A Peierls distortion of the Hubbard model with exchange on the stub chain at n = 1/2

Spin-½ electrons move on an infinite one-dimensional lattice with sites A, B, C, D, E and F in each cell. Each cell's bonds, with the far end's cell offset in brackets, are of two types:
  α (backbone): A–B, B–D, D–E, E–A(1)
  β (stubs): A–C, D–F
Coordination numbers are 3 for A and D, 2 for B and E, and 1 for C and F.

  H = Σ_bonds [−t T_ij + J S_i·S_j] + Σ_sites U d_i,

with T_ij = Σ_σ (c†_iσ c_jσ + h.c.), n_i = n_i↑ + n_i↓, d_i = n_i↑ n_i↓ and S_i the spin at i. Here t = 1, J = 0.4 and U = 8. There are n = 1/2 electrons per site, or 3 per cell, and e is the ground-state energy per site. A static distortion multiplies t by 1 + u on A–B and E–A(1), and by 1 − u on B–D and D–E, at an elastic cost Ku² per site, with |u| ≤ 1. For which K does the minimum of Φ = e(u) + Ku² provably lie at u ≠ 0, and where?

Bounds on e, Φ and |u| are rounded outwards (lower ones down, upper ones up), and the limits on K down. Gaps come from the printed numbers.

Lower bounds come from Anderson's argument. In a symmetry-averaged state equivalent terms have equal means, so one cell of H − μ Σ n_i has the same mean as any cluster operator h with the same total coefficient for each type of term. That mean is at least the lowest level of h over all particle numbers, or the sum of these if several clusters share h. The equivalent sites are A ~ D, B ~ E and C ~ F. At u ≠ 0 only the symmetries that keep the distortion count, so some types split. The coefficients are optimized on the sites A0 B0 C0 D0 (I) and A0 B0 D0 F0 (II), and then on B0 D0 E0 F0 A1 B1 C1, there with T_ij and S_i·S_j allowed on further pairs, in 2 s a point. Sites are named by position, so B1 is site B of cell 1. Upper bounds are from matrix-product states of bond dimension up to 56. The gap between the two is given relative to the energy 0.7342 that the undistorted trial state gains over uncorrelated sites, filled at random so as to minimize just the on-site terms. These have energy 0.

At u = 0, with sites numbered from 1 as listed, the coefficients on four sites, at μ = −0.23, round to
  h on I = −1.4 T_12 − 0.78 T_24 − 1.09 T_13 + 0.2 S_1·S_2 + 0.67 S_2·S_4 + 0.43 S_1·S_3 + 7.1 d_1 + 1.59 d_4 + 8.7 d_2 + 8.7 d_3 + 0.3 n_1 − 0.05 n_4 + 0.25 n_2 + 0.25 n_3.
  h on II = −0.65 T_12 − 1.17 T_23 − 0.91 T_34 + 0.56 S_1·S_2 + 0.17 S_2·S_3 + 0.37 S_3·S_4 + 1.34 d_1 + 5.97 d_3 + 7.3 d_2 + 7.3 d_4 − 0.04 n_1 + 0.25 n_3 + 0.21 n_2 + 0.21 n_4.
With 0, 1, 2, … electrons the lowest levels are about 0.00, −1.64, −2.463, −2.467, −1.67, 0.83, 8.09, 17.45, 27.59 on I; 0.00, −1.37, −2.055, −2.056, −1.39, 0.71, 6.81, 14.66, 23.17 on II. The proved minima give e ≥ [−2.4674 − 2.0558 − 0.23 × 3]/6 ≥ −0.8689. A separate certificate, not shown, has less rounded coefficients, and its own minima over all particle numbers give −0.8681.

At u = 0.5, the coefficients on four sites, at μ = −0.44, round to
  h on I = −2.09 T_12 − 0.38 T_24 − T_13 − 0.13 S_1·S_2 + 0.63 S_2·S_4 + 0.4 S_1·S_3 + 6.89 d_1 + 10.25 d_2 + 8 d_3 + 1.17 d_4 + 0.06 n_1 + 0.31 n_2 + 0.44 n_3 − 0.08 n_4.
  h on II = −0.91 T_12 − 0.62 T_23 − T_34 + 0.93 S_1·S_2 + 0.17 S_2·S_3 + 0.4 S_3·S_4 + 1.11 d_1 + 5.75 d_2 + 6.83 d_3 + 8 d_4 + 0.38 n_1 + 0.57 n_2 + 0.52 n_3 + 0.44 n_4.
The levels are about 0.00, −2.15, −2.749, −2.746, −1.81, −0.09, 7.07, 16.18, 27.77 on I; 0.00, −0.82, −1.308, −1.301, −0.55, 2.35, 8.66, 16.44, 25.51 on II. The proved minima give e ≥ [−2.7487 − 1.3084 − 0.44 × 3]/6 ≥ −0.8962.

The table's other lower bounds, including all those on 7 sites, come from separate certificates that are not shown. Unless stated otherwise, what follows uses the better lower bound in each row.
u | lower bound, 4 sites | lower bound, 7 sites | upper bound | gap
0 | −0.8681 | −0.7573 | −0.7342 | 3.1%
0.1 | −0.8692 | −0.7586 | – | –
0.2 | −0.8726 | −0.7629 | −0.7437 | 2.6%
0.3 | −0.8783 | −0.7711 | −0.7552 | 2.2%
0.4 | −0.8861 | −0.7835 | −0.7710 | 1.7%
0.5 | −0.8962 | −0.8000 | −0.7909 | 1.2%
0.6 | −0.9082 | −0.8205 | −0.8144 | 0.83%
0.8 | −0.9384 | −0.8732 | −0.8714 | 0.25%
1 | −0.9787 | −0.9403 | – | –

The lattice distorts if some trial state has Φ below the lower bound at u = 0:
  u = 0.2: −0.7437 is too high
  u = 0.3: −0.7552 is too high
  u = 0.4: (−0.7573 + 0.7710)/0.4² proves it for K < 0.085
  u = 0.5: (−0.7573 + 0.7909)/0.5² proves it for K < 0.134
  u = 0.6: (−0.7573 + 0.8144)/0.6² proves it for K < 0.158
  u = 0.8: (−0.7573 + 0.8714)/0.8² proves it for K < 0.178
So u ≠ 0 for every K < 0.178. The bound from four sites would reach K < 0.005. If the trial energy at u = 0 were exact, the limit would be 0.237.

A symmetry reverses u, and e is concave in u since H is linear in it. So between grid points e lies above the chords of the lower bounds. At K = 0.14 the best trial state has Φ ≤ −0.8714 + 0.14 × 0.8² ≤ −0.7818.
range of u | slope of the chord | Φ is at least | verdict
0 to 0.1 | −0.013 | −0.7577 | excluded
0.1 to 0.2 | −0.043 | −0.7577 | excluded
0.2 to 0.3 | −0.082 | −0.7586 | excluded
0.3 to 0.4 | −0.124 | −0.7611 | excluded
0.4 to 0.5 | −0.165 | −0.7650 | excluded
0.5 to 0.6 | −0.205 | −0.7701 | excluded
0.6 to 0.8 | −0.2635 | −0.7836 | possible
0.8 to 1 | −0.3355 | −0.8003 | possible
Solving for the crossings, and rounding outwards, leaves 0.76 ≤ |u| ≤ 1.

At K = 0.098, u = 0.8 gives Φ ≤ −0.8086, which leaves 0.78 ≤ |u| ≤ 1. At K = 0.3, u = 0 gives Φ ≤ −0.7342, which leaves |u| ≤ 0.42. At K = 0.9, u = 0 gives Φ ≤ −0.7342, which leaves |u| ≤ 0.18.